Effective mass along ∇z from the ground state's density, in a monoclinic lattice with space group P2/c

In the infinite continuum, H = −∇² + (∇²√ρ)/√ρ has ground state √ρ, where

ρ = 1 − 0.3 C₁ + 0.3 C₂ + 0.4 C₃
C₁ = cos y
C₂ = cos x
C₃ = sin(x − z) sin y

The coordinates are the phases of the reciprocal basis vectors, in which ∇² = ∂x² + 0.5∂x∂z + 0.75∂y² + 2∂z². For small k along ∇z the lowest band is φ|k|². Bound φ = m/m*, which is also a mean-field condensate's superfluid fraction at this density.

Bounds are rounded outwards (lower ones down, upper ones up). Percentages come from the printed numbers.

For periodic u, the state √ρ exp(iκ(z + u)) has energy κ²J, where J = ⟨ρ|∇(z + u)|²⟩ is a mean over the cell. The best u is exact to order κ², so φ = min J/2. Subdividing the cell proves 0.19 ≤ ρ ≤ 1.81, so φ ≥ 0.19. By Cauchy–Schwarz, any conserved current also gives a lower bound. A uniform one gives φ ≥ 1/⟨1/ρ⟩ ≥ 0.83. At fixed z, ρ averages to 1, so no u(z) improves on φ ≤ 1.

Any u has a residual r = ∇·ρ∇(z + u), and correcting it would lower J by exactly ⟨r (−∇·ρ∇)⁻¹ r⟩. Replacing ρ there by its extremes puts the minimum between J − R/0.19 and J − R/1.81, where R = ⟨r (−∇²)⁻¹ r⟩. These nine waves are needed, with −∇²f = tf:

wave | t | mean square
f₁ = sin x | 1 | 1/2
f₂ = cos(x − z) sin y | 3.25 | 1/4
f₃ = sin x cos y | 1.75 | 1/4
f₄ = sin y cos z | 2.75 | 1/4
f₅ = sin 2x | 4 | 1/2
f₆ = cos(x − z) sin 2y | 5.5 | 1/4
f₇ = cos(2x − z) sin y | 5.75 | 1/4
f₈ = sin(2x − 2z) | 10 | 1/2
f₉ = sin(2x − 2z) cos 2y | 13 | 1/4

∇z·∇C₁ = 0, ∇z·∇C₂ = −0.25 f₁ and ∇z·∇C₃ = −1.75 f₂. So u = 0 has r = −0.075 f₁ − 0.7 f₂ and R = 0.075²×(1/2)/1 + 0.7²×(1/4)/3.25 ≈ 0.040505, giving 0.893 ≤ φ ≤ 0.989. Next vary u in f₁ and f₂.

−∇·(C₁∇f₁) = f₃
−∇·(C₂∇f₁) = f₅
−∇·(C₃∇f₁) = (1/8) f₄ − (7/8) f₇
−∇·(C₁∇f₂) = 2 f₆
−∇·(C₂∇f₂) = (5/4) f₄ + 2 f₇
−∇·(C₃∇f₂) = (5/4) f₈ − (13/8) f₉

With coefficients c₁ and c₂, J = 2 + 0.075 c₁ + 0.35 c₂ + 0.5 c₁² + 0.8125 c₂². Near its minimum, u = −0.07 f₁ − 0.22 f₂ has J ≈ 1.95953 and
r = −0.005 f₁ + 0.015 f₂ − 0.021 f₃ + 0.086 f₄ + 0.021 f₅ − 0.132 f₆ + 0.1075 f₇ + 0.11 f₈ − 0.143 f₉.
Then R ≈ 0.00311 (its largest parts being 25% from f₆, 22% from f₄ and 19% from f₈), so 0.9715 ≤ φ ≤ 0.9790. The best u has the symmetry of ∇z·∇ρ, and all such waves up to a cutoff give:

symmetrized waves in u | J/2 ≤ | φ ≥ | φ ≤ | width/(1 − φ) | time
4 with t ≤ 3.25 | 0.9794 | 0.9731 | 0.9788 | 26% | 26 ms
9 with t ≤ 5 | 0.9794 | 0.9732 | 0.9787 | 25% | 1 ms
21 with t ≤ 8.75 | 0.9787 | 0.9755 | 0.9783 | 13% | 7 ms
50 with t ≤ 14.75 | 0.97795 | 0.97762 | 0.97792 | 1.4% | 1 ms
112 with t ≤ 26 | 0.977870 | 0.977820 | 0.977865 | 0.20% | 72 ms
247 with t ≤ 43.25 | 0.9778569 | 0.9778513 | 0.9778563 | 0.023% | 39 ms
500 with t ≤ 69.5 | 0.97785537 | 0.97785488 | 0.97785532 | 0.0020% | 0.1 s

So 1.02264617 ≤ m*/m ≤ 1.02264664. Second order in ρ − 1 gives 1 − 0.040505/2, which is provably too high, by about 8.5% of 1 − φ. Along ∇x, φ lies in [0.9435, 0.9436], so that direction is heavier. Along ∇y, φ lies in [0.9414, 0.9415], so that direction is heavier.

Changing the modulation gives:

ρ | second order | certified φ
1 − 0.15 C₁ + 0.15 C₂ + 0.2 C₃ | 0.9949 | [0.9948, 0.9949]
1 + 0.3 C₂ + 0.4 C₃ | 0.9797 | [0.9784, 0.9785]
1 − 0.3 C₁ + 0.4 C₃ | 0.9812 | [0.9802, 0.9803]
1 − 0.3 C₁ + 0.3 C₂ | 0.9986 | [0.9985, 0.9986]